Ground-state energy of soft matter in the plane with the contact repulsion max(0, 1 − r/2.1)³

Identical classical particles lie in the plane at mean density 1, with the pair energy v(r) = max(0, 1 − r/2.1)³. They may coincide. Bound e₀, the infimum of the energy per particle e over all periodic configurations, with any cell and any number of particles in it.

Bounds are rounded outwards (lower ones down, upper ones up). Unless stated otherwise, gaps come from the printed bounds.

Poisson summation gives, for any smooth and rapidly falling radial h,
e = [ĥ(0) − h(0)]/2 + ½ Σ n (v − h)(r) + ½ Σ m ĥ(k),
where n is the mean number of partners at distance r, m ≥ 0 is the Bragg intensity at |k| > 0 (1 for each reciprocal vector of a lattice), and transforms use exp(−2πik·x). The first term is Cohn and Kumar's bound if h ≤ v and ĥ ≥ 0. Numerically v̂(0) = 1.3854, and v̂ stays above −10⁻⁵ up to k = 4.

The best trial crystal from a wider scan, and four of its rivals, with each pair on a site costing v(0) = 1. Both v and e use the unrounded r, and e covers all shells, with the tail bounded.
crystal | per site | first three r (n) on other sites | v(r) | e, at most
triangular | 1 | 1.075 (6), 1.861 (6), 2.149 (6) | 0.116, 0.00147, 0 | 0.353698
square | 1 | 1 (4), 1.414 (4), 2 (4) | 0.144, 0.0348, 0.000108 | 0.35732
honeycomb | 1 | 0.877 (3), 1.52 (6), 1.755 (3) | 0.197, 0.0211, 0.00444 | 0.3660
triangular | 2 | 1.52 (12), 2.632 (12), 3.039 (12) | 0.0211, 0, 0 | 0.627
square | 2 | 1.414 (8), 2 (8), 2.828 (8) | 0.0348, 0.000108, 0 | 0.640

A certificate of degree 3. With x = 0.5πr² and y = πk²/0.5, the transform takes x, x², x³ times e⁻ˣ to 1 − y, 2 − 4y + y², 6 − 18y + 9y² − y³ times 0.5^(−1) e⁻ʸ. So
h = (0.5045 + 0.1172x + 0.01209x² − 0.007223x³) e⁻ˣ has
ĥ = 0.5^(−1) (0.602542 − 0.035546y − 0.052917y² + 0.007223y³) e⁻ʸ.
Interval arithmetic proves h ≤ v and ĥ ≥ 0. It's nearly tight at r = 1.04 (v = 0.1286, h = 0.1286), r = 1.86 (v = 0.001493, h = 0.001481) and k = 0.92 (ĥ = 3.2×10⁻⁵). With ĥ(0) = 1.20508 it gives e₀ ≥ 0.3502.

Higher degrees, verified in the same way, with the best of five widths. Gaps are relative to the correlation energy, 0.3390, by which the upper bound undercuts the 0.6927 of uncorrelated particles. The shells (uncertified) are the first with a weight over 0.001 in the relaxed optimum, the cheapest n, m ≥ 0 that obey Poisson's formula to that degree. No configuration need have them.
degree | x/πr² | r (n) | k (m) | lower bound | gap | seconds (for that width)
3 | 0.5 | 1.039 (5.31), 1.864 (10.9) | 0.915 (2.11) | 0.35047 | 0.95% | 0.04
7 | 1 | 1.07 (5.9), 1.886 (8.69) | 0.907 (0.35), 1.093 (5.79) | 0.352857 | 0.25% | 0.07
15 | 1 | 1.061 (5.67), 1.639 (1.46), 1.929 (7.46) | 0.893 (0.54), 1.105 (5.62) | 0.353455 | 0.072% | 0.1
27 | 1.5 | 1.06 (5.67), 1.653 (1.32), 1.738 (0.75) | 0.891 (0.56), 1.107 (5.63) | 0.353494 | 0.060% | 0.2
41 | 1 | 1.062 (5.7), 1.621 (0.76), 1.805 (2.84) | 0.892 (0.52), 1.104 (5.65) | 0.353527 | 0.050% | 0.4
So 0.353527 ≤ e₀ ≤ 0.353698.

The gap, from unrounded values, shell by shell in the best trial state:
shell | n or m | share of gap
r = 1.075 | 6 | 7.4%
r = 1.861 | 6 | 1.1%
r = 2.149 | 6 | 11.5%
k = 1.075 | 6 | 31.4%
k = 1.861 | 6 | 0.3%
k = 2.149 | 6 | 1.0%
Farther shells supply 47.3%.

The last h also proves e₀ ≥ 0.6014347ρ − 0.2479077 at every density ρ.